Choosing among the T1 and T2′ conditions

Example 1: sulfurous acid, in the valence orbitals of 6-31G

Sulfurous acid (H₂O₃S, SMILES OS(=O)O, with its heavy atoms numbered from the left). Its nuclei are fixed at these points, in Å:
O1 0.158 −0.756 −1.274
S −0.437 0.127 0
O3 0.323 1.351 0
O4 0.158 −0.756 1.274
H5 0.941 −0.368 −1.673
H6 0.941 −0.368 1.673
We keep 26 electrons in 18 localized RHF/6-31G valence orbitals, freeze 16 core electrons and leave out everything beyond the span of the intrinsic atomic orbitals (built on a minimal ANO-RCC basis). Filled in Hartree–Fock: 1 = sp(O1), 2 = p(O1), 3 = σ(O1–S), 4 = σ(O1–H5), 5 = sp(S), 6 = σ(S–O3), 7 = σ(S–O4), 8 = s(O3), 9 = pz(O3), 10 = p(O3), 11 = sp(O4), 12 = p(O4), 13 = σ(O4–H6). Empty: 14 = σ*(O1–S), 15 = σ*(O1–H5), 16 = σ*(S–O3), 17 = σ*(S–O4), 18 = σ*(O4–H6).

H is the Hamiltonian in these orbitals, defined by its integrals rounded to doubles, and E₀ is its lowest singlet energy, in this finite basis and not the continuum. Energies are in millihartree, measured from the Hartree–Fock energy, rounded to −622.93130 hartree. Hartree–Fock means the solution that our iterations reach, which need not be the lowest. Bounds are proved, rounding errors included, and other numbers are only computed. The bounds are rounded outwards, and the windows between them come from the printed numbers. A solve can stop short of its optimum, usually by under 0.1 millihartree, so two solves of the same program can differ slightly.

A lower bound L comes from a semidefinite program that writes H − L as a sum of squares, plus terms that vanish at this electron number and spin. The P, Q and G conditions supply the squares O†O in which O is a sum of terms a_p a_q (P), of terms a†_p a†_q (Q), or of terms a†_p a_q and a constant (G). The T2′ condition supplies (C + u)†(C + u) + (C + v)(C + v)†, whose three-body parts cancel. Here C is a sum of cubic terms a†_p a_q a_r, and u and v are sums of single annihilators. The T1 condition supplies C†C + CC† with C a sum of terms a_p a_q a_r. For a singlet, T1 and T2′ each split by the spin of C, into a doublet and a quartet part. The quartet part of T2′ has no u or v, so it is plain T2. The dual program minimizes the energy over one- and two-electron density matrices that give the vanishing terms a zero mean and no allowed square a negative one. No real state need have these relaxed density matrices. A square's mean is a quadratic form in its coefficients, so each condition says that this form's matrix has no negative eigenvalue. To write it, we normal-order the terms with respect to Hartree–Fock, and count distinct products of spin-orbital operators as orthonormal.

An upper bound comes from a trial state, for which we try two or more choices of orbitals and starting point, suggested by a rough solve with the whole T2′ doublet, and keep the most promising. Apart from the bound, we compute the state's second-order perturbation correction, from a random sample of its terms if there are too many to sum.

A selected-CI trial state of about 1.4 million determinants in localized orbitals gives E₀ ≤ −159.4, and second-order perturbation theory would lower its energy by 0.04. P, Q and G give E₀ ≥ −185.8, so the window between the bounds is 26.4 wide.

P, Q, G and the whole T2′ doublet give E₀ ≥ −160.8, a window of 1.4. All of T1 and the T2 quartet add less than 0.1 to that.

In full, the cubic conditions have 1938 rows (T1 doublet), 816 rows (T1 quartet), 5832 rows (T2′ doublet) and 2754 rows (T2 quartet), one for each independent cubic term. We now start again without them, and add only some at a time, chosen by where their three orbital indices lie. Each round tries several additions, and keeps the one that gains most per new row. We stop after nine rounds, or sooner if we have fewer than four additions to try, or if what is left to gain is under 3% of the rise from our first bound to the whole T2′ doublet's. The sets of orbitals are these.
set | what it holds | orbitals
occupied | the filled orbitals | 1–13
O1 | the orbitals that involve O1 | 1–4, 14, 15
empty | the empty orbitals | 14–18
correlated | the orbitals whose occupation changes most in the trial state | 14, 16, 17

Before trying a change, we find the lowest and the fifth-lowest eigenvalue of the enlarged matrix at the present relaxed density matrices, in thousandths. A negative eigenvalue is a violation, and any above −0.05 is shown as 0.

For each cubic condition we consider all its rows, those with a repeated index, and those with at least one, two or three indices in each set. A round's candidates are the ones that would add at least 20 rows and at least 25% to our cubic rows, with only one of each size for each condition. If there are more than nine, we make a quick estimate of the lowest eigenvalue with each, and try the six with the lowest ratio of that to √(new rows), and three others at random.

Round 1. We try 9 of the 51 candidates.
addition | new rows | lowest eigenvalue | fifth
(a) T1 doublet, all three indices in the O1 set | 70 | −1.9 | 0
(b) T1 doublet, at least two indices in the O1 set | 502 | −4.0 | −1.8
(c) T1 quartet, all three indices in the occupied set | 286 | 0 | 0
(d) T2′ doublet, all three indices in the O1 set | 216 | −5.0 | −2.5
(e) T2′ doublet, all three indices in the empty set | 125 | −3.5 | −0.6
(f) T2′ doublet, at least two indices in the empty set | 1100 | −10.2 | −8.4
(g) T2′ doublet, at least one index in the empty set | 3635 | −19.4 | −16.3
(h) T2′ doublet, at least one index in the correlated set | 2457 | −16.6 | −8.3
(i) T2 quartet, all three indices in the O1 set | 90 | −3.3 | −0.8
Gains (here and below, from the unrounded bounds), largest first: (g) 23.7, (h) 17.3, (f) 11.4, (d) 1.5, (b) 0.68, (i) 0.57, (a) 0.17, (e) 0.03, (c) 0.00.
We add (f), which gives E₀ ≥ −174.5, a window of 15.1.

Round 2, with 1100 rows of T2′ doublet. We try 9 of the 34 candidates.
addition | new rows | lowest eigenvalue | fifth
(a) T1 quartet, at least one index in the correlated set | 361 | −0.2 | 0
(b) T2′ doublet, in full | 4732 | −8.4 | −5.1
(c) T2′ doublet, at least two indices in the O1 set | 1168 | −3.4 | −1.9
(d) T2′ doublet, at least one index in the empty set | 2535 | −6.9 | −3.7
(e) T2′ doublet, at least one index in the correlated set | 1521 | −6.4 | −3.4
(f) T2′ doublet, a repeated index | 676 | −3.0 | −2.1
(g) T2 quartet, at least two indices in the O1 set | 702 | −1.9 | −0.6
(h) T2 quartet, at least one index in the O1 set | 1962 | −2.3 | −1.4
(i) T2 quartet, at least two indices in the empty set | 505 | −1.8 | −0.2
Gains, largest first: (b) 13.7, (d) 12.3, (e) 9.6, (f) 7.1, (c) 4.3, (h) 1.1, (g) 0.47, (i) 0.31, (a) 0.00.
We add (f), which gives E₀ ≥ −167.3, a window of 7.9.

Round 3, with 1776 rows of T2′ doublet. We try 9 of the 28 candidates.
addition | new rows | lowest eigenvalue | fifth
(a) T1 doublet, all three indices in the occupied set | 728 | 0 | 0
(b) T1 doublet, at least two indices in the occupied set | 1573 | 0 | 0
(c) T2′ doublet, all three indices in the occupied set | 1716 | −1.0 | −0.6
(d) T2′ doublet, in full | 4056 | −4.0 | −2.3
(e) T2′ doublet, at least two indices in the O1 set | 960 | −1.5 | −0.8
(f) T2′ doublet, at least one index in the O1 set | 2904 | −2.2 | −1.6
(g) T2′ doublet, at least one index in the empty set | 2340 | −3.0 | −2.0
(h) T2′ doublet, at least one index in the correlated set | 1404 | −2.7 | −1.6
(i) T2 quartet, at least two indices in the empty set | 505 | −0.2 | 0
Gains, largest first: (d) 6.6, (g) 6.1, (h) 4.6, (f) 3.8, (e) 2.1, (c) 1.5, (a) 0.00, (b) 0.00, (i) 0.00.
We add (h), which gives E₀ ≥ −162.7, a window of 3.3.

Round 4, with 3180 rows of T2′ doublet. We try 9 of the 19 candidates.
addition | new rows | lowest eigenvalue | fifth
(a) T1 doublet, at least one index in the O1 set | 1366 | −0.2 | 0
(b) T1 doublet, at least one index in the empty set | 1210 | 0 | 0
(c) T1 doublet, in full | 1938 | −0.2 | 0
(d) T1 quartet, in full | 816 | 0 | 0
(e) T2′ doublet, all three indices in the occupied set | 1716 | −1.0 | −0.3
(f) T2′ doublet, in full | 2652 | −1.6 | −0.9
(g) T2′ doublet, at least one index in the O1 set | 1932 | −1.3 | −0.6
(h) T2′ doublet, at least one index in the empty set | 936 | −0.9 | −0.7
(i) T2 quartet, at least one index in the correlated set | 1179 | 0 | 0
Gains, largest first: (f) 2.0, (h) 1.5, (g) 1.1, (e) 0.73, (a) 0.00, (b) 0.00, (c) 0.00, (d) 0.00, (i) 0.00.
We add (h), which gives E₀ ≥ −161.2, a window of 1.8.

Example 2: sulfurous acid with its S–O3 bond stretched to 2.95 Å, in the valence orbitals of 6-31G

The definitions and methods carry over from above, with every symbol now referring to this example.

Sulfurous acid (H₂O₃S, SMILES OS(=O)O, with its heavy atoms numbered from the left), with its S–O3 bond stretched from 1.44 to 2.95 Å. Its nuclei are fixed at these points, in Å:
O1 0.007 −1.001 −1.274
S −0.589 −0.117 0
O3 0.967 2.389 0
O4 0.007 −1.001 1.274
H5 0.79 −0.612 −1.673
H6 0.79 −0.612 1.673
We keep 26 electrons in 18 localized RHF/6-31G valence orbitals, freeze 16 core electrons and leave out everything beyond the span of the intrinsic atomic orbitals (built on a minimal ANO-RCC basis). Filled in Hartree–Fock: 1 = sp(O1), 2 = p(O1), 3 = σ(O1–S), 4 = σ(O1–H5), 5 = s(S), 6 = p(S), 7 = σ(S–O4), 8 = s(O3), 9 = pz(O3), 10 = p(O3), 11 = sp(O4), 12 = p(O4), 13 = σ(O4–H6). Empty: 14 = σ*(O1–S), 15 = σ*(O1–H5), 16 = σ*(S–O4), 17 = p′(O3), 18 = σ*(O4–H6).

Energies are in millihartree, measured from the Hartree–Fock energy, rounded to −622.87815 hartree.

A selected-CI trial state of about 1 million determinants in localized orbitals gives E₀ ≤ −147.2, and second-order perturbation theory would lower its energy by less than 0.01. P and G alone give E₀ ≥ −397.1, so the window between the bounds is 249.9 wide.

P, Q, G and the whole T2′ doublet give E₀ ≥ −155.3, a window of 8.1. With all of T1 and the T2 quartet as well, E₀ ≥ −153.8, a window of 6.6.

In full, the cubic conditions have 1938 rows (T1 doublet), 816 rows (T1 quartet), 5832 rows (T2′ doublet) and 2754 rows (T2 quartet), one for each independent cubic term. The sets of orbitals are these.
set | what it holds | orbitals
occupied | the filled orbitals | 1–13
empty | the empty orbitals | 14–18
S | the orbitals that involve S | 3, 5–7, 14, 16
correlated | the orbitals whose occupation changes most in the trial state | 9, 10, 14, 16, 17

We also try Q in every round until we add it.

Round 1. We try Q and 9 of the 42 candidates.
addition | new rows | lowest eigenvalue | fifth
(a) Q, in full | 324 | −466.1 | −49.5
(b) T1 doublet, all three indices in the correlated set | 40 | −351.8 | 0
(c) T1 doublet, at least two indices in the correlated set | 365 | −396.6 | −40.6
(d) T1 doublet, a repeated index | 306 | −446.2 | −156.4
(e) T2′ doublet, at least one index in the occupied set | 5707 | −566.0 | −462.6
(f) T2′ doublet, all three indices in the correlated set | 125 | −515.7 | −114.7
(g) T2′ doublet, at least two indices in the correlated set | 1100 | −524.9 | −404.7
(h) T2′ doublet, a repeated index | 936 | −556.4 | −454.4
(i) T2′ doublet, in full | 5832 | −566.7 | −462.6
(j) T2 quartet, all three indices in the occupied set | 1014 | −85.6 | −54.4
Gains (here and below, from the unrounded bounds), largest first: (i) 234, (e) 233, (a) 211, (h) 193, (g) 123, (d) 90.0, (c) 42.5, (b) 25.6, (f) 25.5, (j) 23.1.
We add (a), which gives E₀ ≥ −185.7, a window of 38.5.

Round 2, with 324 rows of Q. We try 9 of the 42 candidates.
addition | new rows | lowest eigenvalue | fifth
(a) T1 doublet, all three indices in the S set | 70 | −7.1 | 0
(b) T1 doublet, at least two indices in the S set | 502 | −16.8 | −4.5
(c) T1 doublet, in full | 1938 | −19.9 | −11.0
(d) T2′ doublet, at least one index in the correlated set | 3635 | −41.1 | −19.3
(e) T2′ doublet, all three indices in the S set | 216 | −12.7 | −4.4
(f) T2′ doublet, a repeated index | 936 | −23.7 | −11.8
(g) T2 quartet, all three indices in the occupied set | 1014 | −2.5 | −0.9
(h) T2 quartet, at least two indices in the occupied set | 2249 | −16.7 | −8.3
(i) T2 quartet, a repeated index | 306 | −14.8 | −5.4
Gains, largest first: (d) 18.6, (f) 11.5, (c) 9.3, (h) 4.9, (b) 3.1, (i) 2.5, (e) 1.8, (a) 0.55, (g) 0.04.
We add (f), which gives E₀ ≥ −174.2, a window of 27.0.

Round 3, with 324 rows of Q and 936 rows of T2′ doublet. We try 9 of the 32 candidates.
addition | new rows | lowest eigenvalue | fifth
(a) T1 quartet, all three indices in the occupied set | 286 | 0 | 0
(b) T1 quartet, at least one index in the occupied set | 806 | −2.4 | −1.6
(c) T2′ doublet, at least two indices in the occupied set | 4056 | −22.8 | −9.0
(d) T2′ doublet, at least one index in the occupied set | 4836 | −26.0 | −12.5
(e) T2′ doublet, at least two indices in the correlated set | 840 | −12.8 | −6.5
(f) T2′ doublet, at least one index in the correlated set | 3180 | −23.5 | −11.5
(g) T2′ doublet, at least one index in the S set | 3576 | −22.5 | −11.7
(h) T2′ doublet, in full | 4896 | −26.3 | −12.6
(i) T2 quartet, at least two indices in the correlated set | 505 | −11.2 | −0.8
Gains, largest first: (d) 18.7, (h) 18.7, (g) 17.8, (f) 15.9, (c) 15.0, (e) 5.0, (i) 0.19, (b) 0.10, (a) 0.01.
We add (e), which gives E₀ ≥ −169.2, a window of 22.0.

Round 4, with 324 rows of Q and 1776 rows of T2′ doublet. We try 9 of the 29 candidates.
addition | new rows | lowest eigenvalue | fifth
(a) T1 doublet, at least one index in the occupied set | 1898 | −7.9 | −2.9
(b) T1 doublet, at least two indices in the S set | 502 | −6.2 | 0
(c) T1 doublet, at least one index in the S set | 1366 | −7.9 | −2.2
(d) T1 quartet, at least one index in the occupied set | 806 | −2.0 | −0.6
(e) T2′ doublet, at least two indices in the S set | 960 | −6.1 | −3.4
(f) T2 quartet, at least one index in the occupied set | 2704 | −10.2 | −4.5
(g) T2 quartet, at least two indices in the correlated set | 505 | −9.5 | 0
(h) T2 quartet, at least one index in the correlated set | 1740 | −10.2 | −3.3
(i) T2 quartet, in full | 2754 | −10.2 | −4.5
Gains, largest first: (e) 7.7, (i) 2.6, (a) 2.5, (f) 2.4, (c) 1.5, (h) 1.2, (b) 0.70, (d) 0.21, (g) 0.12.
We add (e), which gives E₀ ≥ −161.5, a window of 14.3.

Round 5, with 324 rows of Q and 2736 rows of T2′ doublet. We try 9 of the 22 candidates.
addition | new rows | lowest eigenvalue | fifth
(a) T1 doublet, at least one index in the S set | 1366 | −4.4 | 0
(b) T1 quartet, in full | 816 | −1.8 | 0
(c) T2′ doublet, all three indices in the occupied set | 1302 | −0.8 | −0.5
(d) T2′ doublet, at least one index in the S set | 1944 | −3.1 | −2.0
(e) T2 quartet, at least two indices in the occupied set | 2249 | −9.5 | −0.4
(f) T2 quartet, at least one index in the occupied set | 2704 | −10.4 | −3.0
(g) T2 quartet, at least one index in the correlated set | 1740 | −10.4 | −2.5
(h) T2 quartet, at least one index in the S set | 1962 | −7.1 | −0.7
(i) T2 quartet, in full | 2754 | −10.4 | −3.1
Gains, largest first: (d) 5.3, (f) 1.1, (i) 1.1, (c) 0.89, (a) 0.84, (g) 0.83, (b) 0.22, (h) 0.20, (e) 0.07.
We add (d), which gives E₀ ≥ −156.2, a window of 9.0.

Example 3: sulfuric acid, in the valence orbitals of 6-31G

The definitions and methods carry over from above, with every symbol now referring to this example.

Sulfuric acid (H₂O₄S, SMILES OS(=O)(=O)O, with its heavy atoms numbered from the left). Its nuclei are fixed at these points, in Å:
O1 −0.988 −0.716 0.862
S 0 0 −0.15
O3 −0.735 0.995 −0.838
O4 0.735 −0.995 −0.838
O5 0.988 0.716 0.862
H6 −1.713 −0.111 1.009
H7 1.713 0.111 1.009
We keep 32 electrons in 22 localized RHF/6-31G valence orbitals, freeze 18 core electrons and leave out everything beyond the span of the intrinsic atomic orbitals (built on a minimal ANO-RCC basis). Filled in Hartree–Fock: 1 = sp(O1), 2 = p(O1), 3 = σ(O1–S), 4 = σ(O1–H6), 5 = σ(S–O3), 6 = σ(S–O4), 7 = σ(S–O5), 8 = s(O3), 9 = p(O3), 10 = p′(O3), 11 = s(O4), 12 = p(O4), 13 = p′(O4), 14 = sp(O5), 15 = p(O5), 16 = σ(O5–H7). Empty: 17 = σ*(O1–S), 18 = σ*(O1–H6), 19 = σ*(S–O3), 20 = σ*(S–O4), 21 = σ*(S–O5), 22 = σ*(O5–H7).

Energies are in millihartree, measured from the Hartree–Fock energy, rounded to −697.57884 hartree.

A selected-CI trial state of about 1.5 million determinants in localized orbitals gives E₀ ≤ −192.6, and second-order perturbation theory would lower its energy by 0.49. P and G alone give E₀ ≥ −340.8, so the window between the bounds is 148.2 wide.

P, Q, G and the whole T2′ doublet give E₀ ≥ −195.0, a window of 2.4. All of T1 and the T2 quartet add less than 0.1 to that.

In full, the cubic conditions have 3542 rows (T1 doublet), 1540 rows (T1 quartet), 10648 rows (T2′ doublet) and 5082 rows (T2 quartet), one for each independent cubic term. The sets of orbitals are these.
set | what it holds | orbitals
occupied | the filled orbitals | 1–16
empty | the empty orbitals | 17–22
S | the orbitals that involve S | 3, 5–7, 17, 19–21
correlated | the orbitals whose occupation changes most in the trial state | 3, 7, 17–22

We also try Q in every round until we add it.

Round 1. We try Q and 9 of the 43 candidates.
addition | new rows | lowest eigenvalue | fifth
(a) Q, in full | 484 | −87.6 | −26.9
(b) T1 doublet, at least one index in the empty set | 2182 | −77.1 | −60.4
(c) T1 doublet, at least one index in the correlated set | 2632 | −77.1 | −60.5
(d) T1 doublet, a repeated index | 462 | −68.0 | −44.9
(e) T1 doublet, in full | 3542 | −77.3 | −61.2
(f) T1 quartet, at least two indices in the empty set | 260 | −10.4 | −6.4
(g) T1 quartet, at least one index in the empty set | 980 | −10.8 | −6.9
(h) T1 quartet, in full | 1540 | −11.8 | −8.3
(i) T2′ doublet, all three indices in the correlated set | 512 | −37.0 | −14.2
(j) T2′ doublet, a repeated index | 1408 | −91.8 | −82.7
Gains (here and below, from the unrounded bounds), largest first: (a) 107, (j) 68.3, (e) 45.7, (c) 37.0, (b) 29.7, (d) 14.3, (i) 11.2, (h) 4.2, (g) 3.0, (f) 2.4.
We add (a), which gives E₀ ≥ −234.3, a window of 41.7.

Round 2, with 484 rows of Q. We try 9 of the 43 candidates.
addition | new rows | lowest eigenvalue | fifth
(a) T1 doublet, all three indices in the empty set | 70 | 0 | 0
(b) T1 quartet, at least two indices in the correlated set | 448 | −2.9 | −1.3
(c) T2′ doublet, all three indices in the empty set | 216 | −6.1 | −2.5
(d) T2′ doublet, at least two indices in the empty set | 1944 | −13.5 | −10.1
(e) T2′ doublet, at least one index in the empty set | 6552 | −25.8 | −18.6
(f) T2′ doublet, all three indices in the correlated set | 512 | −6.5 | −3.4
(g) T2′ doublet, at least one index in the correlated set | 7904 | −26.1 | −18.8
(h) T2′ doublet, in full | 10648 | −26.5 | −19.6
(i) T2 quartet, all three indices in the empty set | 90 | −3.5 | 0
Gains, largest first: (h) 39.2, (g) 38.1, (e) 37.3, (d) 19.5, (f) 0.40, (b) 0.30, (c) 0.11, (i) 0.11, (a) 0.00.
We add (d), which gives E₀ ≥ −214.7, a window of 22.1.

Round 3, with 484 rows of Q and 1944 rows of T2′ doublet. We try 9 of the 30 candidates.
addition | new rows | lowest eigenvalue | fifth
(a) T1 doublet, at least two indices in the correlated set | 1064 | −1.1 | −0.1
(b) T1 quartet, at least one index in the empty set | 980 | −1.1 | −0.5
(c) T1 quartet, at least one index in the correlated set | 1176 | −1.2 | −0.7
(d) T2′ doublet, in full | 8704 | −11.2 | −5.6
(e) T2′ doublet, at least one index in the empty set | 4608 | −9.5 | −4.2
(f) T2′ doublet, at least two indices in the S set | 2080 | −5.4 | −3.1
(g) T2′ doublet, at least one index in the S set | 6112 | −10.4 | −4.8
(h) T2′ doublet, at least one index in the correlated set | 5960 | −10.3 | −4.7
(i) T2′ doublet, a repeated index | 1024 | −3.5 | −2.6
Gains, largest first: (d) 19.7, (h) 18.6, (e) 17.8, (g) 17.6, (i) 9.5, (f) 7.9, (c) 0.15, (b) 0.10, (a) 0.07.
We add (i), which gives E₀ ≥ −205.3, a window of 12.7.

Round 4, with 484 rows of Q and 2968 rows of T2′ doublet. We try 9 of the 27 candidates.
addition | new rows | lowest eigenvalue | fifth
(a) T1 doublet, at least one index in the empty set | 2182 | −0.2 | 0
(b) T1 doublet, at least two indices in the correlated set | 1064 | −0.3 | 0
(c) T2′ doublet, in full | 7680 | −5.8 | −2.8
(d) T2′ doublet, at least one index in the empty set | 4320 | −4.8 | −2.5
(e) T2′ doublet, at least two indices in the S set | 1824 | −3.5 | −1.7
(f) T2′ doublet, at least one index in the S set | 5568 | −5.4 | −2.6
(g) T2′ doublet, at least two indices in the correlated set | 1128 | −1.5 | −1.1
(h) T2′ doublet, at least one index in the correlated set | 5496 | −5.4 | −2.7
(i) T2 quartet, in full | 5082 | −0.7 | −0.6
Gains, largest first: (c) 10.3, (h) 10.0, (d) 9.6, (f) 9.4, (e) 6.6, (g) 4.0, (i) 0.43, (a) 0.00, (b) 0.00.
We add (e), which gives E₀ ≥ −198.6, a window of 6.0.

Example 4: hydrogen thioperoxide, in 6-31G

The definitions and methods carry over from above, with every symbol now referring to this example.

Hydrogen thioperoxide (H₂OS, SMILES OS). Its nuclei are fixed at these points, in Å:
O 0.108 0.06 −1.074
S 0.002 −0.092 0.576
H3 −0.72 −0.222 −1.479
H4 −0.173 1.214 0.854
We keep 14 electrons in 20 localized RHF/6-31G orbitals, and freeze 12 core electrons. Filled in Hartree–Fock: 1 = sp(O), 2 = p(O), 3 = σ(O–S), 4 = σ(O–H3), 5 = sp(S), 6 = p(S), 7 = σ(S–H4). Empty: 8 = σ*(O–S), 9 = σ*(O–H3), 10 = σ*(S–H4). Outer (empty, and beyond the valence shells): 11–14 = s, px, py, pz on O; 15–18 = s, px, py, pz on S; 19 = s on H3; 20 = s on H4.

Energies are in millihartree, measured from the Hartree–Fock energy, rounded to −473.41176 hartree.

A selected-CI trial state of about 1 million determinants in localized orbitals gives E₀ ≤ −196.4, and second-order perturbation theory would lower its energy by 0.37. P and G alone give E₀ ≥ −260.2, so the window between the bounds is 63.8 wide.

P, Q, G and the whole T2′ doublet give E₀ ≥ −198.0, a window of 1.6. All of T1 and the T2 quartet add less than 0.1 to that.

In full, the cubic conditions have 2660 rows (T1 doublet), 1140 rows (T1 quartet), 8000 rows (T2′ doublet) and 3800 rows (T2 quartet), one for each independent cubic term. The sets of orbitals are these.
set | what it holds | orbitals
occupied | the filled orbitals | 1–7
valence | the valence orbitals | 1–10
empty | the empty orbitals | 8–20
correlated | the orbitals whose occupation changes most in the trial state | 2–5, 7–10

We also try Q in every round until we add it.

Round 1. We try Q and 9 of the 55 candidates.
addition | new rows | lowest eigenvalue | fifth
(a) Q, in full | 400 | −78.1 | −8.7
(b) T1 doublet, all three indices in the valence set | 330 | −61.2 | −12.7
(c) T1 doublet, all three indices in the correlated set | 168 | −33.0 | −7.6
(d) T1 doublet, a repeated index | 380 | −71.9 | −71.2
(e) T1 doublet, in full | 2660 | −78.3 | −77.8
(f) T2′ doublet, all three indices in the valence set | 1000 | −86.4 | −75.3
(g) T2′ doublet, at least one index in the empty set | 7657 | −34.3 | −27.5
(h) T2′ doublet, all three indices in the correlated set | 512 | −56.1 | −36.8
(i) T2′ doublet, a repeated index | 1160 | −85.2 | −74.8
(j) T2 quartet, all three indices in the empty set | 1014 | −0.6 | −0.4
Gains (here and below, from the unrounded bounds), largest first: (g) 58.9, (e) 33.9, (i) 21.0, (a) 19.1, (f) 16.5, (d) 11.9, (h) 8.0, (b) 6.1, (c) 2.5, (j) 0.13.
We add (a), which gives E₀ ≥ −241.1, a window of 44.7.

Round 2, with 400 rows of Q. We try 9 of the 55 candidates.
addition | new rows | lowest eigenvalue | fifth
(a) T1 doublet, a repeated index | 380 | −1.5 | −0.4
(b) T2′ doublet, all three indices in the occupied set | 343 | −1.9 | −1.1
(c) T2′ doublet, at least two indices in the occupied set | 2254 | −16.9 | −7.8
(d) T2′ doublet, at least one index in the occupied set | 5803 | −20.1 | −15.4
(e) T2′ doublet, all three indices in the valence set | 1000 | −10.5 | −6.3
(f) T2′ doublet, at least two indices in the valence set | 4000 | −20.0 | −12.6
(g) T2′ doublet, all three indices in the correlated set | 512 | −8.1 | −4.5
(h) T2′ doublet, at least one index in the correlated set | 6272 | −20.7 | −15.6
(i) T2 quartet, at least one index in the valence set | 3350 | −6.5 | −5.4
Gains, largest first: (d) 41.8, (h) 37.8, (f) 35.8, (c) 24.7, (i) 16.6, (e) 5.1, (g) 1.5, (a) 0.14, (b) 0.05.
We add (c), which gives E₀ ≥ −216.4, a window of 20.0.

Round 3, with 400 rows of Q and 2254 rows of T2′ doublet. We try 9 of the 35 candidates.
addition | new rows | lowest eigenvalue | fifth
(a) T1 doublet, at least one index in the empty set | 2548 | −1.9 | −1.6
(b) T1 quartet, in full | 1140 | −1.4 | −1.0
(c) T2′ doublet, at least one index in the occupied set | 3549 | −6.0 | −4.2
(d) T2′ doublet, at least two indices in the valence set | 1746 | −5.2 | −2.9
(e) T2′ doublet, at least one index in the valence set | 4746 | −7.4 | −5.0
(f) T2′ doublet, at least two indices in the correlated set | 1386 | −4.2 | −2.6
(g) T2′ doublet, at least one index in the correlated set | 4146 | −6.9 | −4.3
(h) T2′ doublet, a repeated index | 754 | −2.7 | −1.8
(i) T2 quartet, in full | 3800 | −1.9 | −1.5
Gains, largest first: (e) 18.2, (c) 17.1, (g) 16.8, (d) 11.2, (f) 8.4, (h) 5.6, (i) 3.6, (a) 3.1, (b) 0.97.
We add (h), which gives E₀ ≥ −210.7, a window of 14.3.

Round 4, with 400 rows of Q and 3008 rows of T2′ doublet. We try 9 of the 31 candidates.
addition | new rows | lowest eigenvalue | fifth
(a) T1 quartet, at least one index in the occupied set | 854 | −0.7 | −0.4
(b) T1 quartet, at least two indices in the empty set | 832 | −0.7 | −0.1
(c) T2′ doublet, at least one index in the occupied set | 3276 | −4.1 | −2.6
(d) T2′ doublet, at least two indices in the valence set | 1572 | −3.4 | −2.0
(e) T2′ doublet, at least one index in the valence set | 4272 | −4.8 | −3.1
(f) T2′ doublet, in full | 4992 | −4.9 | −3.2
(g) T2′ doublet, at least two indices in the correlated set | 1212 | −2.6 | −1.6
(h) T2′ doublet, at least one index in the correlated set | 3732 | −4.3 | −2.8
(i) T2 quartet, in full | 3800 | −1.2 | −0.7
Gains, largest first: (e) 12.7, (f) 12.7, (c) 12.2, (h) 11.7, (d) 9.2, (g) 6.5, (i) 1.2, (a) 0.21, (b) 0.13.
We add (d), which gives E₀ ≥ −201.6, a window of 5.2.

Round 5, with 400 rows of Q and 4580 rows of T2′ doublet. We try 9 of the 20 candidates.
addition | new rows | lowest eigenvalue | fifth
(a) T1 doublet, at least two indices in the empty set | 1911 | 0 | 0
(b) T1 doublet, at least one index in the empty set | 2548 | −0.7 | −0.3
(c) T1 doublet, in full | 2660 | −0.7 | −0.4
(d) T2′ doublet, at least one index in the occupied set | 1890 | −1.4 | −0.8
(e) T2′ doublet, at least one index in the valence set | 2700 | −1.5 | −0.8
(f) T2′ doublet, all three indices in the empty set | 1530 | −0.6 | −0.3
(g) T2′ doublet, in full | 3420 | −1.6 | −0.9
(h) T2′ doublet, at least one index in the correlated set | 2160 | −1.1 | −0.6
(i) T2 quartet, at least one index in the occupied set | 2786 | −0.1 | 0
Gains, largest first: (g) 3.6, (e) 3.5, (d) 3.2, (h) 2.6, (f) 0.99, (c) 0.32, (b) 0.31, (a) 0.00, (i) 0.00.
We add (d), which gives E₀ ≥ −198.4, a window of 2.0.